Where the heavier nuclei go in HeH₅⁶⁺ as an uneven chain

Sites 1–6 are fixed on the z axis at 0, 0.7, 1.4, 2.45, 3.15 and 3.85. Arrangement I has He on 1; II has He on 2; III has He on 3. The other sites hold protons. An electron in ℝ³ has H = −½Δ − Σ Zᵢ/rᵢ in atomic units, Zᵢ being the 6 charges and rᵢ its distances to them. How do I, II and III rank by the ground energy E, and by E + U with the nuclear repulsion U?

Bounds are rounded outwards (lower ones down, upper ones up). Differences and the percentage come from the printed bounds.

First, each one's point group, its repulsion, and the upper bound from an atomic orbital exp(−Zᵢrᵢ) on the best site:
I (C∞v): U = 5/0.7 + 1/1.05 + 3/1.4 + 2/1.75 + 4/2.45 + 3/3.15 + 2/3.85 is in [14.485466, 14.485467]. Site 1 feels the potential 1/0.7 + 1/1.4 + 1/2.45 + 1/3.15 + 1/3.85 ≈ 3.13, and gives E ≤ −4.90.
II (C∞v): U = 6/0.7 + 1/1.05 + 2/1.4 + 3/1.75 + 4/2.45 + 3/3.15 + 1/3.85 is in [15.511440, 15.511441]. Site 2 feels the potential 2/0.7 + 1/1.75 + 1/2.45 + 1/3.15 ≈ 4.15, and gives E ≤ −5.73.
III (C∞v): U = 5/0.7 + 2/1.05 + 3/1.4 + 3/1.75 + 4/2.45 + 2/3.15 + 1/3.85 is in [15.432075, 15.432076]. Site 3 feels the potential 1/0.7 + 1/1.05 + 1/1.4 + 1/1.75 + 1/2.45 ≈ 4.07, and gives E ≤ −5.80.

By Lieb's monotonicity theorem, E can't fall if none of the 15 distances shrinks. No matching of equal nuclei does that for any two of I, II and III.

Write E = −k²/2. Relative to −½Δ + k²/2, each k/rᵢ has the eigenvalue 1/n on the nth shell of Sturmians (hydrogen orbitals with exponent k) about its site. Raising these to 1/(N+1) past shell N can only strengthen the attraction, and dropping them only weaken it, so finite matrices enclose E (Birman–Schwinger). The table has these enclosures, and how many of the 3 pairs they order.
N | I | II | III | by E | by E+U | time
2 | [−7.31, −3.90] | [−7.64, −4.36] | [−7.39, −4.22] | 0 | 0 | 40 ms
4 | [−5.88, −4.74] | [−6.37, −5.26] | [−6.25, −5.42] | 0 | 0 | 50 ms
6 | [−5.56, −5.14] | [−6.09, −5.68] | [−6.07, −5.82] | 2 | 2 | 70 ms
8 | [−5.48, −5.31] | [−6.02, −5.85] | [−6.028, −5.935] | 2 | 2 | 0.1 s
12 | [−5.439, −5.392] | [−5.981, −5.937] | [−6.008, −5.981] | 2 | 3 | 0.2 s

N = 12 leaves open II/III in E. The ground state is invariant under its point group, and the same shells give a floor ρ under the second invariant level. So an invariant Gaussian trial function with variance σ² has Temple's E ≥ ⟨H⟩ − σ²/(ρ − ⟨H⟩).
II: 306 functions (16 s) give E ≤ ⟨H⟩ ≤ −5.966282 and σ² ≤ 0.000152; with ρ = −4.6, E(II) ≥ −5.966282 − 0.000152/1.366282 ≥ −5.96640.
III: 306 functions (16 s) give E ≤ ⟨H⟩ ≤ −5.9984628 and σ² ≤ 0.000133; with ρ = −4.62, E(III) ≥ −5.9984628 − 0.000133/1.3784628 ≥ −5.998560.

With the best bounds above, the differences in E are II − III in [0.03206, 0.03228] and I − II in [0.527, 0.575]. So III < II < I. The widest enclosure is 8.4% of the least difference between III and I, 0.5594628. Despite a smaller U, III binds the electron better than II. The differences in E + U are III − I in [0.340, 0.388] and II − III in [0.11142, 0.11165]. So I < III < II.